Casimir inequalities for the spin-½ Heisenberg four-leg ladder

Each cell n ∈ ℤ has spins aₙ, bₙ, cₙ and dₙ of length ½ (ħ = 1), and

H = Σₙ [aₙ·aₙ₊₁ + bₙ·bₙ₊₁ + cₙ·cₙ₊₁ + dₙ·dₙ₊₁ − aₙ·bₙ − bₙ·cₙ − cₙ·dₙ].

Bound the ground-state energy per cell, e, in exact rationals by adding angular momenta.

Bounds and percentage ranges are rounded outwards (lower ends down, upper ends up). The gap and percentages come from the printed bounds.

Averaged over n, let x = ⟨aₙ·aₙ₊₁ + dₙ·dₙ₊₁⟩/2, y = ⟨bₙ·bₙ₊₁ + cₙ·cₙ₊₁⟩/2, z = ⟨aₙ·bₙ + cₙ·dₙ⟩/2 and u = ⟨bₙ·cₙ⟩, so that e = 2x + 2y − 2z − u. A block here is two groups of spins, with one coupling inside each and one between them. The pairs in a group of total length A add up to [A(A + 1) − Σs(s + 1)]/2, and groups of lengths A ≥ B have a scalar product in [−B(A + 1), AB]. A block's lowest level, averaged over its images under the lattice's symmetries, is a linear inequality on the means, and a linear program combines these.

Single bonds give x ≥ −3/4, y ≥ −3/4, z ≤ 1/4 and u ≤ 1/4, so e ≥ −3/2 − 3/2 − 1/2 − 1/4 = −15/4 = −3.75.

Blocks of three spins:
- a₂·(a₁ + a₃) ≥ −½×(1 + 1), so x ≥ −1/2 (the last optimum had −3/4).
- b₂·(b₁ + b₃) ≥ −½×(1 + 1), so y ≥ −1/2 (was −3/4).
Then e = 2x + 2y − 2z − u ≥ −1 − 1 − 1/2 − 1/4 = −11/4 = −2.75. An optimal point is x = −1/2, y = −1/2, z = 1/4, u = 1/4. Such blocks of four, five or six gain nothing in x, y, z and u alone.

All two-group blocks of up to six among nine consecutive spins (ordered a₁, b₁, c₁, d₁, a₂, …), with 16 unknowns, stay at −11/4.

From above, take products of blocks in which two groups at full length are coupled to their least total spin. The projection theorem gives the moments, and a bond between blocks has their product. Periods of 1 and 2 cells were searched.
- Single spins, repeated every two cells: point a₁, b₁, c₁, d₁ up and a₂, b₂, c₂, d₂ down. Then x = −1/4, y = −1/4, z = 1/4 and u = 1/4, so e ≤ −7/4 = −1.75.
- Pairs: nothing lower was found.
- Up to four spins: nothing lower was found.

Numerically, weighted clusters of 13 spins certify e ≥ −2.364 (0.7 s for the best cluster tried), and a matrix-product state of bond dimension 32 certifies e ≤ −2.224 (2 s). The gap between the rational bounds −11/4 and −7/4 is 1.00, about 45% of |e| ≈ 2.224. By the numerical bounds, the rational lower bound's own error is 38 to 53% of that gap.

The matrix-product state has x = −0.411, y = −0.390, z = 0.207 and u = 0.209 (uncertified). Its excess over −11/4, which includes its own error, is the sum of each inequality's slack times its multiplier:

inequality | slack | multiplier | product
x ≥ −1/2 | 0.089 | 2 | 0.178
y ≥ −1/2 | 0.110 | 2 | 0.220
z ≤ 1/4 | 0.043 | 2 | 0.086
u ≤ 1/4 | 0.041 | 1 | 0.041

These products, from the rounded means, add up to 0.525.